Free energy of the face-cubic ferromagnet on the kagome lattice

The infinite kagome lattice has sites A, B and C in each cell (x,y). The bonds are A–B, A–B(−1,0), A–C, A–C(0,−1), B–C, B–C(1,−1) and their translates, where a bare letter means cell 0. Each site has a unit vector along one of the axes X, Y, Z or their opposites x, y, z, and cᵢⱼ is the scalar product of two of them. The Boltzmann weight has a factor 2^cᵢⱼ for each bond. Z sums these weights on a box of N sites with free boundaries. Bound p = lim (ln Z)/N, which is −βf per site.

Bounds are rounded outwards (lower ones down, upper ones up). Gaps and percentages come from the printed numbers.

The best product state found is uniform. Its mean log weight is zero, so its entropy gives p ≥ 1.7917 (Gibbs–Bogoliubov).

Order the sites by y, then x, then letter, and write the weight as a product of one factor W per site, which depends on that site and on a few earlier ones, its shield. Summing over the last site turns its W into a number R(shield), and so on backwards, so each site multiplies Z by between min R and max R. Moving a positive factor from some sites in one W to their translates in another leaves p unchanged, and can make R more even. Each site is numbered 0, and its shield 1, 2, … is the first k of its list.
A: B(−1,0), C(0,−1), C(1,−1), C(−1,0), C(2,−1), C(−2,0)
B: A, C(1,−1), C(2,−1), C(−1,0), C(3,−1), C(−2,0)
C: B, A, C(−1,0), C(2,−1), C(−2,0), C(1,−1)
Shield states are listed up to rotations and reflections of all the spins together.

With nothing moved, only the sites that interact with site 0 matter.
A: W = 2^(c₀₁ + c₀₂), so R(XX) = 4 + 4 + 1/4 = 33/4, R(XY) = 2×2 + 2 + 2×1/2 = 7, R(Xx) = 6.
B: W = 2^(c₀₁ + c₀₂), so R(XX) = 4 + 4 + 1/4 = 33/4, R(XY) = 2×2 + 2 + 2×1/2 = 7, R(Xx) = 6.
C: W = 2^(c₀₁ + c₀₂), so R(XX) = 4 + 4 + 1/4 = 33/4, R(XY) = 2×2 + 2 + 2×1/2 = 7, R(Xx) = 6.
Hence 6 × 6 × 6 ≤ e^(3p) ≤ 33/4 × 33/4 × 33/4, and 1.791 ≤ p ≤ 2.111.

At k = 2, move factors from 1,2 of A to 0,2 of B and 1,2 of C to 0,1 of B.
A: W = 2^(c₀₁ + c₀₂) · (6/7)^c₁₂, so R(XX) = 24/7 + 4×6/7 + 3/14 = 99/14, R(XY) = R(Xx) = 2×2 + 2 + 2×1/2 = 7.
B: W = 2^(c₀₁ + c₀₂) · (7/6)^(c₀₁ + c₀₂), so R(XX) = 49/9 + 4 + 9/49 = 4246/441, R(XY) = 2×7/3 + 2 + 2×3/7 = 158/21, R(Xx) = 6.
C: W = 2^(c₀₁ + c₀₂) · (6/7)^c₁₂, so R(XX) = 24/7 + 4×6/7 + 3/14 = 99/14, R(XY) = R(Xx) = 2×2 + 2 + 2×1/2 = 7.
Hence 7 × 6 × 7 ≤ e^(3p) ≤ 99/14 × 4246/441 × 99/14, and 1.894 ≤ p ≤ 2.059.

At k = 3, move factors from 1,2 of A to 0,2 of B; 1,3 of A to 0,3 of B; 2,3 of A to 3,0 of C; 1,2 of B to 0,3 of A and 1,2 of C to 0,1 of B.
A: W = 2^(c₀₁ + c₀₂) · (17/20)^c₁₂ · (19/20)^(c₁₃ + c₂₃) · (19/15)^c₀₃, so R(XXX) = 7.107, R(XXY) = 7.060, R(XXx) = 2.974 + 4×0.942 + 0.298 = 7.040, R(XYX) = R(XYY) = 7.057, R(XYZ) = 7.056, R(XYx) = R(XYy) = 7.066, R(XxX) = R(XxY) = R(Xxx) = 1.4902 + 4×1.1765 + 0.9288 = 7.125.
B: W = 2^(c₀₁ + c₀₂) · (20/17)^c₀₂ · (20/19)^c₀₃ · (15/19)^c₁₂ · (7/6)^c₀₁, so R(XXX) = 4.5625 + 4×0.7895 + 0.1366 ≈ 7.857, R(XXY) = 7.638, R(XXx) = 4.1176 + 4×0.7895 + 0.1514 = 7.427, R(XYX) = 7.641, R(XYY) = 7.642, R(XYZ) = 7.542, R(XYx) = 7.446, R(XYy) = 7.445, R(XxX) = 7.602, R(XxY) = 7.603, R(Xxx) = 7.605.
C: W = 2^(c₀₁ + c₀₂) · (20/19)^c₀₃ · (6/7)^c₁₂, so R(XXX) = 3.609 + 4×0.857 + 0.204 = 7.241, R(XXY) = 7.074, R(XXx) = 3.257 + 4×0.857 + 0.226 = 6.911, R(XYX) = R(XYY) = 7.080, R(XYZ) = 7.003, R(XYx) = R(XYy) = 6.926, R(XxX) = R(XxY) = R(Xxx) = 7.003.
Hence, rounding outwards, 7.039 × 7.426 × 6.911 ≤ e^(3p) ≤ 7.125 × 7.857 × 7.242, and 1.963 ≤ p ≤ 2.002.

Next, arbitrary moved factors are optimized for each side separately, the lower one by a local search. The upper bound is then the Markov entropy decomposition, which replaces the entropy per site by that of a site given its shield. Gaps are relative to Δ = p − 1.7918, the gain over uniformly random states, which is 0.185 at the midpoint of the best bounds.
k | shield states | p ≥ | p ≤ | gap/Δ | time
2 | 9 | 1.895 | 2.057 | 88% | 0.09 s
3 | 33 | 1.967 | 1.988 | 11% | 0.1 s
4 | 144 | 1.971 | 1.984 | 7.0% | 0.2 s
5 | 708 | 1.9756 | 1.9791 | 1.9% | 0.6 s
6 | 3,744 | 1.9765 | 1.9777 | 0.65% | 19 s

Adding C(1,−1) for A, C(2,−1) for B and C(−1,0) for C at k = 3 divides the gap by 7.7, while adding C(−1,0) for A, C(−1,0) for B and C(2,−1) for C at k = 4 removes 38% of it. The Bethe approximation, 1.9518, lies 13% of Δ below the best lower bound. At k = 4, the upper bound is 2.111 with nothing moved, no better with one-site factors and 1.984 with pairs, as with all factors.

The local distribution that attains the k = 6 upper bound has, uncertified, ⟨cᵢⱼ⟩ = 0.290, against 0 in the product state. With the weight 2^(cᵢⱼ) changed to w^(cᵢⱼ), w = 40/21 gives p ≤ 1.9507 and w = 21/10 gives p ≤ 2.0073. As p is convex in ln w, with slope 2⟨cᵢⱼ⟩, chords to p ≥ 1.9765 prove 0.264 ≤ ⟨cᵢⱼ⟩ ≤ 0.316, averaged over bonds. For the entropy s = p − 2⟨cᵢⱼ⟩ ln(2) that means 1.538 ≤ s ≤ 1.612, out of ln 6 = 1.792.